Three charges: a lower bound from the local energy, built term by term

Particles 1, 2 and 3 move with masses 1, 0.25 and 0.25 and charges −1, −2 and 4, and their centre of mass is at rest. The distances of 1 and 2 from 3 are a and b, and from each other u. Throughout, ∇² stands for Σ∇ᵢ²/mᵢ and ∇f·∇g for Σ∇ᵢf·∇ᵢg/mᵢ, summed over the moving particles. E is the ground-state energy. In units with ħ = 1, in which the Coulomb energy of unit charges at unit distance is 1,
  H = −∇²/2 + V, with V = −4/a − 8/b + 2/u.
A large variational calculation gives E ≈ −4.77827 (computed), and the continuum starts at −4. The task is to prove a lower bound without a basis set.

The configurations are |a − b| ≤ u ≤ a + b. The cosines of the triangle's angles at 1, 2 and 3 are c₁ = (a² + u² − b²)/(2au), c₂ = (b² + u² − a²)/(2bu) and c = (a² + b² − u²)/(2ab). The lowest state is unique and has no nodes, so it is a function of a, b and u. With Δ = ∇²,
  |∇a|² = 5, |∇b|² = 8, |∇u|² = 5, ∇a·∇b = 4c, ∇a·∇u = c₁, ∇b·∇u = 4c₂, Δa = 10/a, Δb = 16/b, Δu = 10/u.

The local energy of φ = exp(−S) is
  W = Hφ/φ = V + ΔS/2 − |∇S|²/2.
For any state ψ of this form, integration by parts gives ⟨ψ|H − W|ψ⟩ = ∫|∇ψ − ψ∇φ/φ|²/2 ≥ 0, so E ≥ inf W (Barta's inequality). Here S must be finite inside the region. It may have cusps, but no kink across a surface, which would add a delta function to W. W is concave in the coefficients of S, so optimizing them is a convex problem with one constraint for each configuration, and only a few constraints are active. Adding a multiple of f to S changes W at the rate Δf/2 − ∇S·∇f. It can raise the best bound by at most its coefficient times the sum of these rates, weighted by the active constraints' Lagrange multipliers. Limits are for ε → 0⁺. Where W diverges, the constraint is that its leading coefficient is not negative, and the rates are those of that coefficient. The rates use the printed coefficients. Multipliers and optimized values are only computed. The multipliers add up to 1, apart from those where W diverges, and negligible ones are left out. “Proved” means that W ≥ the bound, with its denominators cleared, was verified rigorously for all configurations by Bernstein subdivision. Proved bounds are rounded down, and the gaps and their percentages come from the bounds and E as printed.

Start with S = αa + βb + γu, for which
  W = (5α − 4)/a + 8(β − 1)/b + (5γ + 2)/u − 5α²/2 − 4β² − 5γ²/2 − 4αβc − αγc₁ − 4βγc₂.
With γ = 0, β = 1 and α = 0.8, E ≥ −8.8 is proved, which leaves a gap of 4.0 to the computed E.
At the optimum, the active constraints are:
  (1) a = 2, b = 1/ε + 2, u = 1/ε (particle 2 far away, in line on the same side of 3): W → −5α²/2 − 4αβ + αγ − 4β² − 4βγ − 5γ²/2 + 5α/2 − 2, multiplier 0.5
  (2) a = 1/ε + 2, b = 2, u = 1/ε (particle 1 far away, in line on the same side of 3): W → −5α²/2 − 4αβ − αγ − 4β² + 4βγ − 5γ²/2 + 4β − 4, multiplier 0.5
  (3) a = ε, b = 2 + ε, u = 2 (particle 1 at 3, in line on the same side of 3): εW → 5α − 4, multiplier 1.3
  (4) a = 2 + ε, b = ε, u = 2 (particle 2 at 3, in line on the same side of 3): εW → 8β − 8, multiplier 1.2
Constraint (1) lies on a = ℓ, b = 1/ε + ℓ, u = 1/ε for some ℓ, where
  W → (5α − 4)/ℓ − 5(α + 0.8β − 0.2γ)²/2 − 12(β + γ)²/5.

Each new term comes from a scan of simple ones, with constants sized from the variational wave function. Every candidate in turn is added, with all the coefficients roughly optimized, and one is picked by how much of the gap it closes, with a penalty for a long Δf. The other candidates shown are sampled afterwards, favouring those that gain, but leaving out any that beat it or nearly tie. Pairs of the candidates shown are tried too, though some may be skipped. A pair is kept only if it looks clearly better than those tried that include the term picked and have no tiny coefficient. The search also tries dropping a term that it added earlier, or changing any constant in it. These tries are reported only when they are adopted.

Round 1. About 190 candidates are tried for a term δf, including these:
  f = b²/(5 + a + b + u), Δf = 48/(5 + a + b + u) − 10b²/(a(5 + a + b + u)²) − 10b²/(u(5 + a + b + u)²) − 16b(3 + c + c₂)/(5 + a + b + u)² + 4b²(9 + 4c + c₁ + 4c₂)/(5 + a + b + u)³.
  f = a²/(1 + b + u), Δf = 30/(1 + b + u) − 16a²/(b(1 + b + u)²) − 10a²/(u(1 + b + u)²) − 4a(4c + c₁)/(1 + b + u)² + 2a²(13 + 8c₂)/(1 + b + u)³.
  f = (u − a)³/(2 + b)², Δf = −30(u − a)²/(a(2 + b)²) + 30(u − a)²/(u(2 + b)²) + 12(5 − c₁)(u − a)/(2 + b)² − 32(u − a)³/(b(2 + b)³) + 48(c − c₂)(u − a)²/(2 + b)³ + 48(u − a)³/(2 + b)⁴.
  f = (u − a)³/(5 + b)², Δf = −30(u − a)²/(a(5 + b)²) + 30(u − a)²/(u(5 + b)²) + 12(5 − c₁)(u − a)/(5 + b)² − 32(u − a)³/(b(5 + b)³) + 48(c − c₂)(u − a)²/(5 + b)³ + 48(u − a)³/(5 + b)⁴.
The rates are left out, because not all their weighted sums are reliable.
With all the coefficients optimized again:
  f | best δ | bound
  b²/(5 + a + b + u) | −0.65 | −7.8
  a²/(1 + b + u) | −0.24 | −8.2
  (u − a)³/(2 + b)² | no gain (meaning under about 1% of what is left to gain)
  (u − a)³/(5 + b)² | no gain
Keep b²/(5 + a + b + u), so that S = αa + βb + γu + δb²/(5 + a + b + u).
With δ = −0.7, γ = 0.6, β = 1.01 and α = 0.8, E ≥ −7.9 is proved, which leaves a gap of 3.1.
At the optimum, the active constraints are:
  (1) a = 1/ε² + 1/ε, b = 1/ε, u = 1/ε² (both far away, in line on the same side of 3): W → −5α²/2 − 4αβ − αγ − 4β² + 4βγ − 5γ²/2, multiplier 0.85
  (2) a = 18.33, b = 0.13, u = 18.2 (in line on the same side of 3): multiplier 0.14
  (3) a = 1/ε, b = 2/ε, u = 1/ε (both far away, in line on the same side of 3): W → −5α²/2 − 4αβ + αγ − 2αδ − 4β² − 4βγ − 4βδ − 5γ²/2 − 2γδ − δ², multiplier 0.01
  (4) a = ε², b = ε + ε², u = ε (both at 3, in line on the same side of 3): ε²W → 5α − 4, multiplier 1.7

Round 2. About 190 candidates are tried for a term ηf, including these:
  f = ln(20 + a² + b² + u²), Δf = 12(180 + 7a² + 4b² + 7u²)/(20 + a² + b² + u²)².
  f = a²/(5 + a + b + u), Δf = 30/(5 + a + b + u) − 16a²/(b(5 + a + b + u)²) − 10a²/(u(5 + a + b + u)²) − 2a(15 + 8c + 2c₁)/(5 + a + b + u)² + 4a²(9 + 4c + c₁ + 4c₂)/(5 + a + b + u)³.
  f = ln(50 + a² + b² + u²), Δf = 12(450 + 7a² + 4b² + 7u²)/(50 + a² + b² + u²)².
  f = ln(1 + a − b + u), Δf = 10/(a(1 + a − b + u)) − 16/(b(1 + a − b + u)) + 10/(u(1 + a − b + u)) − 2(9 − 4c + c₁ − 4c₂)/(1 + a − b + u)².
  f = bu/(a + b + u), Δf = 10b/(u(a + b + u)) + 16u/(b(a + b + u)) + 8c₂/(a + b + u) − 10bu/(a(a + b + u)²) − 2b(10 + c₁ + 4c₂)/(a + b + u)² − 8u(4 + c + c₂)/(a + b + u)² + 4bu(9 + 4c + c₁ + 4c₂)/(a + b + u)³.
  f = ln(2 + a), Δf = 10/(a(2 + a)) − 5/(2 + a)².
  f = au/(10 + a + u), Δf = 10a/(u(10 + a + u)) + 10u/(a(10 + a + u)) + 2c₁/(10 + a + u) − 2a(10 + c₁)/(10 + a + u)² − 2u(10 + c₁)/(10 + a + u)² + 4au(5 + c₁)/(10 + a + u)³.
With all the coefficients optimized again:
  f | rates at (1), (2), (3), (4) | weighted sum | best η | bound
  ln(20 + a² + b² + u²) | 0, −0.39, 0, 0 | −0.055 | no gain
  a²/(5 + a + b + u) | −4.3, −16, −1.7, 0 | −5.9 | −0.54 | −6.1
  ln(50 + a² + b² + u²) | 0, −0.37, 0, 0 | −0.052 | no gain
  ln(1 + a − b + u) | 0, −1.6, 0, 5 | 8.3 | no gain
  bu/(a + b + u) | −4.4, 26, −2.4, −1.3 | −2.3 | −1.0 | −6.2
  ln(2 + a) | 0, −0.42, 0, 2.5 | 4.2 | 1.3 | −5.9
  au/(10 + a + u) | −2.1, −1.9, −2.7, 0 | −2.1 | −0.29 | −7.4
Keep ln(2 + a), so that S = αa + βb + γu + δb²/(5 + a + b + u) + η ln(2 + a).
With η = 1.3, δ = −1.1, γ = 0.4, β = 1.08 and α = 0.27, E ≥ −5.94 is proved, which leaves a gap of 1.2.
At the optimum, the active constraints are:
  (1) a = 2.05, b = 0.72, u = 1.91 (69° apart as seen from 3): multiplier 0.68
  (2) a = 0.45, b = 2, u = 1.55 (in line on the same side of 3): multiplier 0.32

Round 3. About 190 candidates are tried for a term ζf, including these:
  f = (b − u)²/(1 + b + u)³, Δf = 32(b − u)/(b(1 + b + u)³) − 20(b − u)/(u(1 + b + u)³) + 2(13 − 8c₂)/(1 + b + u)³ − 48(b − u)²/(b(1 + b + u)⁴) − 30(b − u)²/(u(1 + b + u)⁴) − 36(b − u)/(1 + b + u)⁴ + 12(13 + 8c₂)(b − u)²/(1 + b + u)⁵.
  f = u²/(a + b), Δf = 30/(a + b) − 10u²/(a(a + b)²) − 16u²/(b(a + b)²) − 4u(c₁ + 4c₂)/(a + b)² + 2u²(13 + 8c)/(a + b)³.
  f = bu/(1 + b + u), Δf = 10b/(u(1 + b + u)) + 16u/(b(1 + b + u)) + 8c₂/(1 + b + u) − 4b(5 + 2c₂)/(1 + b + u)² − 8u(4 + c₂)/(1 + b + u)² + 2bu(13 + 8c₂)/(1 + b + u)³.
  f = b(u − a)/(2 + a + u).
  f = abu/(20 + a + b + u)³.
  f = ln(3 + a² + b²), Δf = 2(117 + 21a² + 15b² + 8u²)/(3 + a² + b²)².
With all the coefficients optimized again:
  f | rates at (1), (2) | weighted sum | best ζ | bound
  (b − u)²/(1 + b + u)³ | 0.36, 0.0037 | 0.25 | 0.26 | −5.86
  u²/(a + b) | 3.9, 3.6 | 3.8 | 0.13 | −5.49
  bu/(1 + b + u) | 0.16, −1.6 | −0.40 | −0.22 | −5.85
  b(u − a)/(2 + a + u) | −0.044, −5.3 | −1.7 | −0.33 | −5.57
  abu/(20 + a + b + u)³ | 0.00035, 0.00079 | 0.00049 | 130 | −5.85
  ln(3 + a² + b²) | 0.030, −2.7 | −0.84 | −0.18 | −5.79
Keep u²/(a + b), so that S = αa + βb + γu + δb²/(5 + a + b + u) + η ln(2 + a) + ζu²/(a + b).
With ζ = 0.13, η = 1.1, δ = −1.15, γ = 0.12, β = 1.17 and α = 0.38, E ≥ −5.5 is proved, which leaves a gap of 0.72.
At the optimum, the active constraints are:
  (1) a = 2.63, b = 0.88, u = 2.01 (38° apart as seen from 3): multiplier 0.45
  (2) a = 0.51, b = 1.94, u = 1.43 (in line on the same side of 3): multiplier 0.29
  (3) a = 2.36, b = 0.46, u = 2.82 (in line on opposite sides of 3): multiplier 0.2
  (4) a = 1/ε², b = 1/ε, u = 1/ε² + 1/ε (both far away, in line on opposite sides of 3): W → −5α²/2 + 4αβ − αγ − αζ − 4β² − 4βγ − 4βζ − 5γ²/2 − 5γζ − 5ζ²/2, multiplier 0.06
  (5) a = ε², b = ε + ε², u = ε (both at 3, in line on the same side of 3): ε²W → 5α − 5ζ + 5η/2 − 4, multiplier 0.03

Round 4. About 190 candidates are tried for a term κf, including these:
  f = a²/(2 + a + b + u), Δf = 30/(2 + a + b + u) − 16a²/(b(2 + a + b + u)²) − 10a²/(u(2 + a + b + u)²) − 2a(15 + 8c + 2c₁)/(2 + a + b + u)² + 4a²(9 + 4c + c₁ + 4c₂)/(2 + a + b + u)³.
  f = ln(2 + a + b + u), Δf = 10/(a(2 + a + b + u)) + 16/(b(2 + a + b + u)) + 10/(u(2 + a + b + u)) − 2(9 + 4c + c₁ + 4c₂)/(2 + a + b + u)².
  f = (b − u)³/(0.5 + a)², Δf = 48(b − u)²/(b(0.5 + a)²) − 30(b − u)²/(u(0.5 + a)²) + 6(13 − 8c₂)(b − u)/(0.5 + a)² − 20(b − u)³/(a(0.5 + a)³) + 12(b − u)²(c₁ − 4c)/(0.5 + a)³ + 30(b − u)³/(0.5 + a)⁴.
  f = bu/(a + b + u).
  f = ln(10 + b² + u²), Δf = 2(390 + 8a² + 15b² + 21u²)/(10 + b² + u²)².
  f = a²/(0.5 + a), Δf = 30/(0.5 + a) − 30a/(0.5 + a)² + 10a²/(0.5 + a)³.
  f = ab/(a + b + u), Δf = 16a/(b(a + b + u)) + 10b/(a(a + b + u)) + 8c/(a + b + u) − 8a(4 + c + c₂)/(a + b + u)² − 10ab/(u(a + b + u)²) − 2b(10 + 4c + c₁)/(a + b + u)² + 4ab(9 + 4c + c₁ + 4c₂)/(a + b + u)³.
With all the coefficients optimized again:
  f | rates at (1), (2), (3), (4), (5) | weighted sum | best κ | bound
  a²/(2 + a + b + u) | −2.68, 1.24, 1.74, 5.69, 0 | −0.16 | −0.18 | −5.48
  ln(2 + a + b + u) | −0.34, −0.92, 1.0, 0, 2.5 | −0.14 | no gain
  (b − u)³/(0.5 + a)² | −8.3, −3.5, 33, −2.5, 0 | 1.7 | 0.015 | −5.47
  bu/(a + b + u) | −0.246, −1.70, 4.45, −4.42, −1.25 | −0.016 | no gain
  ln(10 + b² + u²) | 1.5, −1.1, −0.45, 0, 0 | 0.27 | 0.91 | −5.39
  a²/(0.5 + a) | −4.11, 3.68, 2.95, 2.53, 0 | −0.041 | no gain
  ab/(a + b + u) | −0.57, 1.0, 3.1, −4.4, 2.5 | 0.46 | 0.28 | −5.41
Keep ln(10 + b² + u²), so that S = αa + βb + γu + δb²/(5 + a + b + u) + η ln(2 + a) + ζu²/(a + b) + κ ln(10 + b² + u²).
With κ = 0.9, ζ = 0.1, η = 1.2, δ = −1.8, γ = −0.14, β = 1.17 and α = 0.315, E ≥ −5.42 is proved, which leaves a gap of 0.64.
At the optimum, the active constraints are:
  (1) a = 3.3, b = 0.95, u = 2.85 (54° apart as seen from 3): multiplier 0.35
  (2) a = 0.54, b = 1.84, u = 1.3 (in line on the same side of 3): multiplier 0.31
  (3) a = 3.1, b = 0.6, u = 3.7 (in line on opposite sides of 3): multiplier 0.26
  (4) a = 2.01, b = 0.77, u = 1.24 (in line on the same side of 3): multiplier 0.07
  (5) a = 1/ε² + 1/ε, b = 1/ε, u = 1/ε² (both far away, in line on the same side of 3): W → −5α²/2 − 4αβ − αγ + 7αζ − 4β² + 4βγ + 20βζ − 5γ²/2 − 13γζ − 53ζ²/2, multiplier 0.01
  (6) a = ε², b = ε + ε², u = ε (both at 3, in line on the same side of 3): ε²W → 5α − 5ζ + 5η/2 − 4, multiplier 0.012

Round 5. Try other constants in the term b²/(5 + a + b + u), written as b²/(k + a + b + u):
  k = 1: −5.37
  k = 2: −5.28
  k = 10: −5.63
  k = 30: −6.02
Keep k = 2, so that S = αa + βb + γu + δb²/(2 + a + b + u) + η ln(2 + a) + ζu²/(a + b) + κ ln(10 + b² + u²).
With κ = 0.9, ζ = 0.09, η = 1.2, δ = −1.28, γ = −0.106, β = 1.164 and α = 0.29, E ≥ −5.3 is proved, which leaves a gap of 0.52.
At the optimum, the active constraints are:
  (1) a = 2.52, b = 1.01, u = 2.43 (73° apart as seen from 3): multiplier 0.39
  (2) a = 0.82, b = 2.96, u = 2.14 (in line on the same side of 3): multiplier 0.24
  (3) a = 2.61, b = 0.67, u = 3.28 (in line on opposite sides of 3): multiplier 0.21
  (4) a = 1.54, b = 0.56, u = 0.98 (in line on the same side of 3): multiplier 0.16
  (5) a = ε², b = ε + ε², u = ε (both at 3, in line on the same side of 3): ε²W → 5α − 5ζ + 5η/2 − 4, multiplier 0.17

Round 6. About 190 candidates are tried for a term νf, including these:
  f = ln(1 + a + b), Δf = 10/(a(1 + a + b)) + 16/(b(1 + a + b)) − (13 + 8c)/(1 + a + b)².
  f = bu/(5 + a + b + u), Δf = 10b/(u(5 + a + b + u)) + 16u/(b(5 + a + b + u)) + 8c₂/(5 + a + b + u) − 10bu/(a(5 + a + b + u)²) − 2b(10 + c₁ + 4c₂)/(5 + a + b + u)² − 8u(4 + c + c₂)/(5 + a + b + u)² + 4bu(9 + 4c + c₁ + 4c₂)/(5 + a + b + u)³.
  f = (b − u)²/(1 + b + u), Δf = 32(b − u)/(b(1 + b + u)) − 20(b − u)/(u(1 + b + u)) + 2(13 − 8c₂)/(1 + b + u) − 16(b − u)²/(b(1 + b + u)²) − 10(b − u)²/(u(1 + b + u)²) − 12(b − u)/(1 + b + u)² + 2(13 + 8c₂)(b − u)²/(1 + b + u)³.
  f = bu/(2 + a + b + u), Δf = 10b/(u(2 + a + b + u)) + 16u/(b(2 + a + b + u)) + 8c₂/(2 + a + b + u) − 10bu/(a(2 + a + b + u)²) − 2b(10 + c₁ + 4c₂)/(2 + a + b + u)² − 8u(4 + c + c₂)/(2 + a + b + u)² + 4bu(9 + 4c + c₁ + 4c₂)/(2 + a + b + u)³.
  f = bu/(b + u), Δf = −2(4a²bu − 5b⁴ − 4b³u − 4bu³ − 8u⁴)/(bu(b + u)³).
With all the coefficients optimized again:
  f | rates at (1), (2), (3), (4), (5) | weighted sum | best ν | bound
  ln(1 + a + b) | −0.87, −1.9, 1.7, −0.85, 5 | 0.28 | 0.091 | −5.27
  bu/(5 + a + b + u) | −0.192, −1.11, 1.19, 0.409, 0 | −0.026 | no gain
  (b − u)²/(1 + b + u) | 3.5, −0.72, −7.1, 9.4, 0 | 1.2 | 0.060 | −5.23
  bu/(2 + a + b + u) | −0.313, −1.37, 1.50, 0.506, 0 | −0.055 | no gain
  bu/(b + u) | −1.4, −1.7, 2.1, −0.85, 0 | −0.65 | −0.26 | −5.17
Keep bu/(b + u), so that S = αa + βb + γu + δb²/(2 + a + b + u) + η ln(2 + a) + ζu²/(a + b) + κ ln(10 + b² + u²) + νbu/(b + u).
With ν = −0.26, κ = 1.03, ζ = 0.06, η = 1.3, δ = −1.6, γ = −0.14, β = 1.337 and α = 0.21, E ≥ −5.18 is proved, which leaves a gap of 0.40.
At the optimum, the active constraints are:
  (1) a = 1.98, b = 1.11, u = 1.93 (71° apart as seen from 3): multiplier 0.5
  (2) a = 0.87, b = 2.52, u = 1.83 (31° apart as seen from 3): multiplier 0.23
  (3) a = 3.22, b = 0.64, u = 3.4 (101° apart as seen from 3): multiplier 0.14
  (4) a = 3.25, b = 0.43, u = 3.68 (in line on opposite sides of 3): multiplier 0.09
  (5) a = 1.38, b = 0.67, u = 0.71 (in line on the same side of 3): multiplier 0.04
  (6) a = ε², b = ε + ε², u = ε (both at 3, in line on the same side of 3): ε²W → 5α − 5ζ + 5η/2 − 4, multiplier 0.17
  (7) a = ε, b = ε + ε², u = ε² (both at 3, in line on the same side of 3): ε²W → 5γ + 5ν + 2, multiplier 0.026

Round 7. About 190 candidates are tried for a term τf, including these:
  f = (a − b)³/(1 + u)², Δf = 30(a − b)²/(a(1 + u)²) − 48(a − b)²/(b(1 + u)²) + 6(13 − 8c)(a − b)/(1 + u)² − 20(a − b)³/(u(1 + u)³) + 12(4c₂ − c₁)(a − b)²/(1 + u)³ + 30(a − b)³/(1 + u)⁴.
  f = au/(5 + a + u)², Δf = 10a/(u(5 + a + u)²) + 10u/(a(5 + a + u)²) + 2c₁/(5 + a + u)² − 4a(10 + c₁)/(5 + a + u)³ − 4u(10 + c₁)/(5 + a + u)³ + 12au(5 + c₁)/(5 + a + u)⁴.
  f = 1/(5 + b + u), Δf = −16/(b(5 + b + u)²) − 10/(u(5 + b + u)²) + 2(13 + 8c₂)/(5 + b + u)³.
  f = ln(5 − a + b + u), Δf = −10/(a(5 − a + b + u)) + 16/(b(5 − a + b + u)) + 10/(u(5 − a + b + u)) − 2(9 − 4c − c₁ + 4c₂)/(5 − a + b + u)².
  f = 1/(10 + b + u), Δf = −16/(b(10 + b + u)²) − 10/(u(10 + b + u)²) + 2(13 + 8c₂)/(10 + b + u)³.
With all the coefficients optimized again:
  f | best τ | bound
  (a − b)³/(1 + u)² | 0.0055 | −5.16
  au/(5 + a + u)² | −3.8 | −5.08
  1/(5 + b + u) | 0.69 | −5.16
  ln(5 − a + b + u) | −0.48 | −5.11
  1/(10 + b + u) | 5.1 | −5.15
Keep au/(5 + a + u)², so that S = αa + βb + γu + δb²/(2 + a + b + u) + η ln(2 + a) + ζu²/(a + b) + κ ln(10 + b² + u²) + νbu/(b + u) + τau/(5 + a + u)².
With τ = −4, ν = −0.34, κ = 0.8, ζ = 0.05, η = 1.2, δ = −1.58, γ = 0.013, β = 1.398 and α = 0.285, E ≥ −5.09 is proved, which leaves a gap of 0.31.

In all, S = 0.285a + 1.398b + 0.013u − 1.58b²/(2 + a + b + u) + 1.2 ln(2 + a) + 0.05u²/(a + b) + 0.8 ln(10 + b² + u²) − 0.34bu/(b + u) − 4au/(5 + a + u)²
gives E ≥ −5.09. The gap is 7.8% of the first one, and 40% of the binding energy. Optimized, all the terms give −5.08, and leaving out one that was added earlier would give:
  without b²/(2 + a + b + u): −7.2
  without ln(2 + a): −7.8
  without u²/(a + b): −5.16
  without ln(10 + b² + u²): −5.22
  without bu/(b + u): −5.25